Certified correlations of a spin-(3/2, ½, ½) Heisenberg strip with three sites and one pentagon per cell

Each cell n ∈ ℤ has spins aₙ, bₙ and cₙ of lengths 3/2, ½ and ½ (ħ = 1), and

H = Σₙ [aₙ·cₙ + bₙ·aₙ₊₁ + aₙ·aₙ₊₁ + cₙ·bₙ₊₁].

Bound the mean of O = aₙ·aₙ₊₁, averaged over n, in every ground state, and then other correlations.

Bounds, including those on probabilities, are rounded outwards (lower ones down, upper ones up). Widths and probabilities come from the printed bounds.

The spectrum of O runs from −3.75 to 2.25. A matrix-product state of bond dimension χ = 48 has energy at most U = −4.3887 per cell. A ground state of H is a trial state for H + tΣₙO, so if that operator's energy is at least L(t), then t⟨O⟩ ≥ L(t) − U.

For t = −1, that operator is the sum of the translates of

K = a₁·c₁ + b₁·a₂ + c₁·b₂.

The lowest sectors of K begin at −2.75 for total spin ½, −2.75 for 3/2 and −2.75 for 5/2. So ⟨O⟩ ≤ (−2.75 + 4.3887)/(−1) ≤ −1.638.

Averaged over translations, any state's density matrix on the consecutive sites a₁, b₁, c₁, a₂, b₂, c₂, a₃, b₃, c₃ (written a₁…c₃) has equal marginals on its first and last six spins. Minimizing the energy over all such matrices, at round values of t picked with hindsight from the optimization below, gives:

t | L(t) | ⟨O⟩
−1 | −2.658 | ≤ −1.730
−0.5 | −3.350 | ≤ −2.077
−0.2 | −4.0088 | ≤ −1.899
0.5 | −5.820 | ≥ −2.863
1 | −7.195 | ≥ −2.807
2 | −10.016 | ≥ −2.814

With t optimized for each side, and shown rounded, the interval closes as follows. Each row rests on separate certificates, which are not printed. At infinite t, H drops out, which leaves a bound on O alone, such as an end of its spectrum. Widths are fractions of the operator's spectral range.

best cluster tried of each length, by L(0) | L(0) | best t (lower, upper) | ⟨O⟩ | width | time
a₁…b₂ | −5.361 | ∞, −0.8515 | −3.75 to −1.740 | 34% | 0.1 s
a₁…c₂ | −5.00001 | ∞, −0.8348 | −3.75 to −1.778 | 33% | 0.2 s
a₁…a₃ | −4.551 | 1.409, −0.568 | −2.854 to −1.967 | 15% | 0.5 s
a₁…b₃ | −4.530 | 1.35, −0.4967 | −2.807 to −2.026 | 13% | 1 s
a₁…c₃ | −4.502 | 1.227, −0.434 | −2.803 to −2.084 | 12% | 4 s

Without any U, a₁…c₃ allows −3.001 to 2.25; with U = −3.49999 (χ = 1), −3.001 to −0.888; with U = −4.118 (χ = 2), −2.920 to −1.608; with U = −4.292 (χ = 4), −2.862 to −1.888; with U = −4.347 (χ = 8), −2.833 to −1.994.

The same method bounds other means. The last two columns, from the density matrix that gives L(0) and from the trial state, are uncertified.

operator | spectral range | proved on a₁…c₃ | width | at L(0) | trial state
aₙ·cₙ | 2 | −1.223 to −0.634 | 29% | −1.069 | −1.063
aₙ·aₙ₊₁ | 6 | −2.803 to −2.084 | 12% | −2.537 | −2.376
cₙ·bₙ₊₁ | 1 | −0.317 to 0.25 | 57% | 0.166 | 0.113
aₙ·bₙ | 2 | 0.186 to 0.75 | 28% | 0.645 | 0.613
bₙ·cₙ | 1 | −0.472 to 0.067 | 54% | −0.232 | −0.200
bₙ·bₙ₊₁ | 1 | −0.433 to −0.037 | 40% | −0.297 | −0.251
aₙ·bₙ₊₁ | 2 | −0.918 to 0.185 | 55% | −0.541 | −0.427
bₙ·cₙ₊₁ | 1 | −0.001 to 0.25 | 25% | 0.235 | 0.241
aₙ·cₙ₊₁ | 2 | 0.363 to 0.75 | 19% | 0.699 | 0.676

These averages over n have consequences. The spins aₙ and cₙ add up to 1 with mean probability 69.2 to 98.7%. The signs of ⟨cₙ·bₙ₊₁⟩, ⟨bₙ·cₙ⟩, ⟨aₙ·bₙ₊₁⟩ and ⟨bₙ·cₙ₊₁⟩ stay open.